Glauber dynamics of a lattice gas on the checkerboard lattice

Every site of the checkerboard lattice (each site has 4 axial bonds and 2 diagonal bonds) has a particle (●) or none (○). A configuration's weight has a factor 3/2 per axial bond with both ends occupied, 3 per diagonal bond with both ends occupied and 1/5 per particle. At rate 1 each site is redrawn given the rest. Bound the generator's least nonzero decay rate Δ, for all large periodic systems whose sides are multiples of 6 cells.

All bounds and ranges are rounded outwards (lower limits down, upper ones up). The percentage width comes from the printed bounds.

Dobrushin's bound. A one-site difference between two coupled copies heals at rate 1. It spreads to a neighbour no faster than its influence, the total variation by which it changes that neighbour's law. So Δ ≥ 1 − Σ influence. Throughout, outside neighbours are treated as independent, even if shared or adjacent, which only adds cases. A site's law, as one neighbour (the partner) changes, with one row for each value of its odds:
other neighbours | odds ●:○ without the partner | P(●) if the partner is ●, ○ | influence (decimals rounded up)
axial bond (largest only):
axial ●●●, diagonal ●○ | 81:40 | 243/323, 81/121 | 0.0830
axial ●●●, diagonal ○○ | 27:40 | 81/161, 27/67 | 0.1002
axial ●●○, diagonal ●○ | 27:20 | 81/121, 27/47 | 540/5687
axial ●●○, diagonal ○○ | 9:20 | 27/67, 9/29 | 180/1943
axial ●○○, diagonal ●○ | 9:10 | 27/47, 9/19 | 90/893
axial ●○○, diagonal ○○ | 3:10 | 9/29, 3/13 | 30/377
axial ○○○, diagonal ●● | 9:5 | 27/37, 9/14 | 45/518
axial ○○○, diagonal ●○ | 3:5 | 9/19, 3/8 | 15/152
diagonal bond (largest only):
axial ●●●●, diagonal ○ | 81:80 | 243/323, 81/161 | 0.2493
axial ●●●○, diagonal ○ | 27:40 | 81/121, 27/67 | 2160/8107
axial ●●○○, diagonal ● | 27:20 | 81/101, 27/47 | 1080/4747
axial ●●○○, diagonal ○ | 9:20 | 27/47, 9/29 | 360/1363
axial ●○○○, diagonal ● | 9:10 | 27/37, 9/19 | 180/703
axial ●○○○, diagonal ○ | 3:10 | 9/19, 3/13 | 60/247
axial ○○○○, diagonal ● | 3:5 | 9/14, 3/8 | 15/56
axial ○○○○, diagonal ○ | 1:5 | 3/8, 1/6 | 5/24
Here 1 − (4·90/893 + 2·15/56) gives Δ ≥ 0.0611.

Pairs. Minus the generator is a sum H of projectors hₓ = 1 − (conditional average over site x), which commute unless adjacent, so H² ≥ H + Σ{h,h′} over bonds. Also {h,h′} ≥ −c(h + h′), with c the two sites' maximal correlation given the rest. The largest distinct values:
bond | their odds without each other | joint weights | c²
axial | 9:10, 9:10 | [[243,180], [180,200]] | 16200²/(423·380·423·380) = 8100/797449
diagonal | 3:5, 3:5 | [[27,15], [15,25]] | 450²/(42·40·42·40) = 225/3136
So the largest c on each bond equals the largest influence, and this gains nothing on Dobrushin.

The coefficient of h may depend on the other sites, which h leaves alone. An exact check shows {h,h′} + ah + a′h′ ≥ 0 with these a, listed by the site's odds without its partner, for partner ●, ○:
diagonal bond: 243:80 → 0.314, 0.074; 81:80 → 0.361, 0.155; 81:40 → 0.313, 0.109; 27:40 → 0.336, 0.197; 27:20 → 0.302, 0.154; 9:20 → 0.313, 0.238; 9:10 → 0.302, 0.199; 3:10 → 0.289, 0.27; 3:5 → 0.297, 0.253; 1:5 → 0.26, 0.297
axial bond: 243:40 → 0.055, 0.026; 81:40 → 0.103, 0.055; 27:40 → 0.134, 0.075; 81:20 → 0.065, 0.037; 27:20 → 0.116, 0.067; 9:20 → 0.126, 0.075; 27:10 → 0.085, 0.048; 9:10 → 0.124, 0.078; 3:10 → 0.111, 0.072; 9:5 → 0.1, 0.063; 3:5 → 0.125, 0.084; 1:5 → 0.092, 0.064
Over its bonds, a site's a add up, for example, to 0.109 + 0.336 + 0.055 + 3·0.116 = 0.848 amid axial ●●●○, diagonal ●○; 2·0.302 + 2·0.037 + 2·0.085 = 0.848 amid axial ●●○○, diagonal ●●; 0.154 + 0.313 + 2·0.067 + 2·0.124 = 0.849 amid axial ●●○○, diagonal ●○; 2·0.302 + 3·0.048 + 0.1 = 0.848 amid axial ●○○○, diagonal ●●; 0.199 + 0.289 + 3·0.078 + 0.125 = 0.847 amid axial ●○○○, diagonal ●○; 2·0.197 + 0.075 + 3·0.126 = 0.847 amid axial ●●●○, diagonal ○○; 2·0.238 + 2·0.075 + 2·0.111 = 0.848 amid axial ●●○○, diagonal ○○; 2·0.297 + 4·0.064 = 0.85 amid axial ○○○○, diagonal ○○. The largest possible sum is 0.85, so Δ ≥ 0.15.

Clusters. A semidefinite program shares the products in H² among the bonds and the connected sets of k sites, so that each set's Σb{h,h′} + Σah is ≥ 0 for every boundary. Then Δ ≥ 1 − Σa, summed over the sets that contain a site.
k | shapes | boundary cases | Δ ≥ (each a constant) | Δ ≥ (each a depends on the neighbours) | unknowns in the latter | seconds
2 | 2 | 133 | 0.0611 | 0.155 | 44 | 0.05
3 | 4 | 2394 | 0.0967 | 0.181 | 274 | 4
Without the positive products of non-neighbours, k = 3 gives 0.174.

Upper bound. Δ ≤ ⟨H²⟩/⟨H⟩ for any test function. Take Σεₓuₓ, with u = 1, 0 on ●, ○ and ε of one sign. With dₓ = hₓuₓ, the ratio is 1 + 2Σ_bonds Re(ε*ε′)⟨dd′⟩/Σ_sites |ε|²⟨d²⟩. Each average lies between its extremes over all boundary conditions of a surrounding patch:
patch | ⟨d²⟩ | ⟨dd′⟩ axial | ⟨dd′⟩ diagonal | Δ ≤
10 sites (0.04 s) | 0.134 to 0.209 | −0.0179 to −0.0082 | −0.0499 to −0.0253 | 0.601
14 sites (0.06 s) | 0.139 to 0.208 | −0.0175 to −0.0086 | −0.0493 to −0.0261 | 0.584
20 sites (0.9 s) | 0.146 to 0.202 | −0.0171 to −0.0094 | −0.0482 to −0.028 | 0.537
Per cell, the last is 1 + (−8·0.0094 − 4·0.028)/(2·0.202). So 0.181 ≤ Δ ≤ 0.537, a width of 66% of the upper bound.